The saturation field of the Hubbard model on a chain with four-rings, hexagons and four sites per cell

Spin-½ electrons move on an infinite one-dimensional lattice with sites A, B, C and D in each cell. Each cell's bonds, with the far end's cell offset in brackets, are of four types:
  α: A–C
  β: A–D, A–D(1)
  γ: B–C
  δ: B–C(1), C–B(1)
Coordination numbers are 3 for A and B, 4 for C, and 2 for D.

  H = −Σ_bonds t T_ij + Σ_sites (U/2) q_i²,

with T_ij = Σ_σ (c†_iσ c_jσ + h.c.) and q_i = n_i − 1. Here t = 1 and U = 12. There is n = 1 electron per site. A field adds −ω times the total Sᶻ. What is the least ω = ω_c at which the state with all spins up is a ground state?

Bounds are rounded outwards (lower ones down, upper ones up), and Lanczos's values of Δ up. Percentages come from the printed bounds.

A lower bound on ω_c. The polarized state cannot hop, and is an eigenstate of H with energy 0 per site. If one flipped spin changes H by Δ, a dilute gas of them wins for ω < −Δ. Apply −S⁻_A − 2 S⁻_B + 3 S⁻_C, summed over the cells R with phase exp(ikR) at k = 0. Lanczos's recursion from this state has the diagonal elements 0, 12, 18214/1537, ≈10.606, ≈6.2546 and squared couplings 93/7, 3074/217, ≈13.680, ≈23.149. Numbers marked ≈ are rounded from exact fractions, which the later steps use. Two vectors give Δ = 6 − √(36 + 93/7) ≤ −1.0203, and further ones −1.1059, −1.1150 and −1.1189.
A larger basis has every configuration, up to translation, that H reaches in a few steps from a flip within one site. With 152 of them, the lowest Δ is about −1.127 at k = 0, −1.086 at π/6, −0.978 at π/3, −0.850 at π/2, −0.776 at 2π/3, −0.792 at 5π/6 and −0.814 at π. At k = 0 the proved bounds are:
steps | configurations | ω_c is at least
1 | 16 | 1.0351
2 | 38 | 1.1200
3 | 66 | 1.1265
4 | 94 | 1.1268
6 | 152 | 1.1269
Going on to 344 configurations adds nothing at this precision.
The flip can also fall apart. A hole at k = 0 changes H by at most 2.7434, and a distant down electron at k = 0 by at most 2.7434, which together prove nothing.

An upper bound. Spread the terms of one cell of H − ωSᶻ over equivalent places in a cluster operator h, or in several (I, II, …). The whole is then a positive sum of symmetric copies of these, so if all spins up is lowest in each, it is an exact ground state. The table has the least ω for which this was proved, with each type of term's total shared equally and with the shares optimized. In equal sharing, each of several clusters counts once for every symmetric copy that it has per cell. Sites are named by position, so B1 is site B of cell 1.
row | sites | bonds | equal weights | optimized | excess over 1.1269 | seconds
(a) | A0 C0; B0 C0; A0 D0; B0 C1 | 1α; 1γ; 1β; 1δ | 3.166 | 2.689 | 139% | 0.1
(b) | A0 B0 C0; A0 C0 D0; A0 C0 B1 | 1α 1γ; 1α 1β; 1α 1δ | 3.891 | 2.583 | 129% | 0.3
(c) | A0 C0 D0; B0 C0 C1 | 1α 1β; 1γ 1δ | 3.316 | 2.063 | 83% | 0.1
(d) | A0 B0 C0 D0; B0 C0 B1 C1 | 1α 1β 1γ; 2γ 2δ | 4.444 | 1.844 | 64% | 0.3
(e) | A0 B0 C0 B1; A0 C0 D0 D1 | 1α 1γ 1δ; 1α 2β | 3.496 | 1.971 | 75% | 0.2
(f) | A0 B0 C0 B1 D1 | 1α 1β 1γ 1δ | 2.456 | 1.963 | 74% | 0.2
(g) | A0 B0 C0 A1 C1 D1 | 2α 2β 1γ 1δ | 2.471 | 1.943 | 72% | 0.8
(h) | B0 A1 B1 C1 D1 B2 | 1α 1β 1γ 2δ | 1.615 | 1.615 | 43% | 0.4
(i) | A0 B0 C0 A1 B1 C1 D1 | 2α 2β 2γ 2δ | 1.691 | 1.691 | 50% | 1
(j) | B0 A1 B1 C1 D1 B2 D2 | 1α 2β 1γ 2δ | 1.602 | 1.602 | 42% | 1

Row (a), with sites numbered from 1 as listed, has bonds α 12 in I, γ 12 in II, β 12 in III and δ 12 in IV. At ω = 2.7, take
  h on I = −T_12 + 6.269 q_1² − 0.05 q_2² − 1.065 Sᶻ_1 − 0.398 Sᶻ_2.
  h on II = −T_12 + 1.828 q_1² + 2.189 q_2² − 0.9 Sᶻ_1 − 0.767 Sᶻ_2.
  h on III = −2 T_12 − 0.269 q_1² + 6 q_2² − 1.635 Sᶻ_1 − 2.7 Sᶻ_2.
  h on IV = −2 T_12 + 4.172 q_1² + 3.861 q_2² − 1.8 Sᶻ_1 − 1.535 Sᶻ_2.
All spins up has −0.7315, −0.8335, −2.1675 and −1.6675. With Sᶻ lower by ½, 1, 3/2, … the lowest levels exceed that by about 0.002, 0.003, 1.05, 1.46 on I; 1.41, 0.003, 2.24, 1.67 on II; 0.004, 0.008, 2.62, 4.34 on III; 2.84, 0.006, 4.52, 3.34 on IV. So ω_c ≤ 2.7. The table's 2.689 has a separate certificate, not shown, with less rounded coefficients.

Row (b) has bonds α 13, γ 23 in I, α 12, β 13 in II and α 12, δ 23 in III. At ω = 2.59, take
  h on I = −0.13 T_13 − T_23 − 0.097 q_1² + 2.18 q_2² + 1.818 q_3² − 0.214 Sᶻ_1 − 0.863 Sᶻ_2 − 0.825 Sᶻ_3.
  h on II = −0.391 T_12 − 2 T_13 + 4.298 q_1² − 0.003 q_2² + 6 q_3² − 1.592 Sᶻ_1 − 0.077 Sᶻ_2 − 2.59 Sᶻ_3.
  h on III = −0.479 T_12 − 2 T_23 + 1.799 q_1² + 3.82 q_3² + 4.185 q_2² − 0.784 Sᶻ_1 − 1.727 Sᶻ_3 − 1.688 Sᶻ_2.
All spins up has −0.951, −2.1295 and −2.0995. The levels exceed that by about 0.0009, 0.002, 0.02, 0.22, 1.68, 1.90 on I; 0.002, 0.003, 0.57, 0.64, 4.16, 4.26 on II; 2.04, 0.004, 2.13, 0.80, 5.11, 4.20 on III. So ω_c ≤ 2.59. The table's 2.583 has a separate certificate.

Row (d) has bonds α 13, β 14, γ 23 in I and γ 12 34, δ 14 23 in II. At ω = 1.85, take
  h on I = −T_13 − 2 T_14 + 6 q_1² − 0.079 q_3² + 6 q_4² − 1.85 Sᶻ_1 − 0.003 Sᶻ_2 − 0.475 Sᶻ_3 − 1.85 Sᶻ_4.
  h on II = −(T_12 + T_34)/2 − 2(T_14 + T_23)/2 + 6(q_1² + q_3²)/2 + 6.079(q_2² + q_4²)/2 − 1.847(Sᶻ_1 + Sᶻ_3)/2 − 1.375(Sᶻ_2 + Sᶻ_4)/2.
All spins up has −2.089 and −1.611. The levels exceed that by about 0.0009, 0.002, 0.004, 0.007, 0.63, 0.93, 3.66, 4.18 on I; 1.92, 0.002, 2.19, 0.29, 2.99, 1.61, 4.34, 3.22 on II. So ω_c ≤ 1.85. The table's 1.844 has a separate certificate.

Row (h) has bonds α 24, β 25, γ 34, δ 14 46. At ω = 1.62, take
  h = −T_24 − 2 T_25 − T_34 − 2(T_14 + T_46)/2 + 6 q_2² + 4(q_1² + q_6²)/2 + 2 q_3² + 6 q_4² + 6 q_5² − 1.62 Sᶻ_2 − 1.08(Sᶻ_1 + Sᶻ_6)/2 − 0.54 Sᶻ_3 − 1.62 Sᶻ_4 − 1.62 Sᶻ_5.
All spins up has −3.24. The levels exceed that by about 1.66, 0.003, 1.80, 0.35, 2.16, 0.73, 2.66, 1.14, 4.52, 3.52, 7.44, 6.48. So ω_c ≤ 1.62. The table's 1.615 has a separate certificate.

Result: 1.1269 ≤ ω_c ≤ 1.602. So no larger complex can lie more than 0.4751 per flip below the best of the trial states. The upper bound comes from row (j), by a separate certificate that is not shown.